Bounds from concavity in the Hubbard model on a chain with four-rings and four sites per cell at n = 1/2

Spin-½ electrons move on an infinite one-dimensional lattice with sites A, B, C and D in each cell. Each cell's bonds, with the far end's cell offset in brackets, are of four types:
  α: A–B, B–D
  β: A–C, C–D
  γ: B–B(1)
  δ: D–A(1)
Coordination numbers are 3 for A and D, 4 for B, and 2 for C.

  H = −Σ_bonds t T_ij + Σ_sites U d_i,

with T_ij = Σ_σ (c†_iσ c_jσ + h.c.), n_i = n_i↑ + n_i↓ and d_i = n_i↑ n_i↓. Here t = 1 and U = 16. There are n = 1/2 electrons per site, or 2 per cell, and e is the ground-state energy per site. What do energy bounds at other values of U prove about w = ⟨∂H/∂U⟩ per site, in any ground state at U = 16?

Bounds on e and w are rounded outwards (lower ones down, upper ones up), and a tiny safety margin can shift even round values. Gaps come from the printed numbers.

Here w = 0.5⟨d_i on A and D⟩ + 0.25⟨d_i on B⟩ + 0.25⟨d_i on C⟩, averaged over equivalent terms. The ground state at U = 16 is a trial state at any other U, so e(U) ≤ e(16) + (U − 16)w. A lower bound at a larger U therefore limits w from below, and one at a smaller U from above.

Lower bounds come from Anderson's argument. In a symmetry-averaged state equivalent terms have equal means, so one cell of H − μ Σ n_i has the same mean as any cluster operator h with the same total coefficient for each type of term. That mean is at least the lowest level of h over all particle numbers, or the sum of these if several clusters share h. The equivalent sites are A ~ D. The coefficients are optimized on the sites B0 C0 D0 A1 (I) and A0 B0 D0 B1 (II), and then on B0 D0 A1 B1 C1 D1 A2 B2, there with T_ij and S_i·S_j allowed on further pairs (S_i the spin at i), in 7 s a point. Sites are named by position, so B1 is site B of cell 1. Upper bounds are from matrix-product states of bond dimension up to 56. The gap between the two is given relative to the energy that the upper bound gains over uncorrelated sites, filled at random so as to minimize just the on-site terms. These have energy 0.

At U = 16, with sites numbered from 1 as listed, the coefficients on four sites, at μ = −0.22, round to
  h on I = −T_13 − 2 T_23 − T_34 + 22.21 d_3 + 4.88 d_4 + 3.52 d_1 + 16 d_2 + 0.83 n_3 − 0.09 n_4 − 0.08 n_1 + 0.22 n_2.
  h on II = −(T_12 + T_23)/2 − T_24 + 4.91(d_1 + d_3)/2 + 8.89 d_2 + 3.59 d_4 − 0.3(n_1 + n_3)/2 + 0.27 n_2 + 0.03 n_4.
With 0, 1, 2, … electrons the lowest levels are about 0.00, −2.01, −2.639, −2.43, −0.58, 3.11, 8.16, 24.69, 48.37 on I; 0.00, −1.12, −1.575, −1.577, −0.89, 1.37, 3.76, 7.99, 17.39 on II. The proved minima give e ≥ [−2.6386 − 1.5769 − 0.22 × 2]/4 ≥ −1.164.

At U = 32, the coefficients on four sites, at μ = −0.02, round to
  h on I = −1.05 T_13 − 2 T_23 − T_34 + 43.61 d_3 + 10.38 d_4 + 8.41 d_1 + 32 d_2 + 0.44 n_3 − 0.11 n_4 − 0.1 n_1 + 0.02 n_2.
  h on II = −0.95(T_12 + T_23)/2 − T_24 + 10.01(d_1 + d_3)/2 + 16.65 d_2 + 6.94 d_4 − 0.29(n_1 + n_3)/2 + 0.13 n_2 − 0.01 n_4.
The levels are about 0.00, −2.27, −2.835, −2.64, −0.43, 7.99, 18.34, 50.47, 94.90 on I; 0.00, −1.17, −1.538, −1.537, −0.65, 4.19, 9.10, 16.34, 33.26 on II. The proved minima give e ≥ [−2.8351 − 1.5376 − 0.02 × 2]/4 ≥ −1.104.

The table's other lower bounds, including all those on 8 sites, come from separate certificates that are not shown. Unless stated otherwise, what follows uses the better lower bound in each row.
U | lower bound, 4 sites | lower bound, 8 sites | upper bound | gap
0 | −1.501 | −1.173 | – | –
4 | −1.331 | −1.018 | – | –
8 | −1.246 | −0.956 | −0.909 | 5.2%
12 | −1.196 | −0.924 | – | –
16 | −1.164 | −0.905 | −0.860 | 5.2%
24 | −1.126 | −0.884 | – | –
32 | −1.104 | −0.873 | −0.829 | 5.3%
48 | −1.080 | −0.861 | – | –
64 | −1.067 | −0.855 | – | –

The chords from U = 16 are:
  to 0: w ≤ (−0.860 + 1.173)/16 ≤ 0.020
  to 4: w ≤ (−0.860 + 1.018)/12 ≤ 0.014
  to 8: w ≤ (−0.860 + 0.956)/8 ≤ 0.012
  to 12: w ≤ (−0.860 + 0.924)/4 ≤ 0.016
  to 24: w ≥ (−0.884 + 0.860)/8 ≥ −0.003
  to 32: w ≥ (−0.873 + 0.860)/16 ≥ −0.001
  to 48: w ≥ (−0.861 + 0.860)/32 ≥ −0.001
  to 64: w ≥ (−0.855 + 0.860)/48 ≥ 0.000
So 0.000 ≤ w ≤ 0.012, from U = 64 and 8. The trial state has 0.004 (uncertified). With four sites the range is −0.005 to 0.040. The short chord to 24 is not the best, and over so small a step the gap 0.045 amounts to 0.0056 in w. The lower limit adds nothing to the obvious w ≥ 0.

At U = 8 the best chords go to 24 and 4: w ≥ (−0.884 + 0.909)/16 ≥ 0.001 and w ≤ (−0.909 + 1.018)/4 ≤ 0.028, against 0.010 in the trial state.
At U = 32 the best chords go to 64 and 12: w ≥ (−0.855 + 0.829)/32 ≥ −0.001 and w ≤ (−0.829 + 0.924)/20 ≤ 0.005, against 0.001 in the trial state.
These two ranges overlap, so they do not prove that w changes at all. Concavity also fills in the table: e(20) is at least the average of −0.905 and −0.884, so at least −0.895, and at most −0.860 + 4 × (0.012) ≤ −0.812.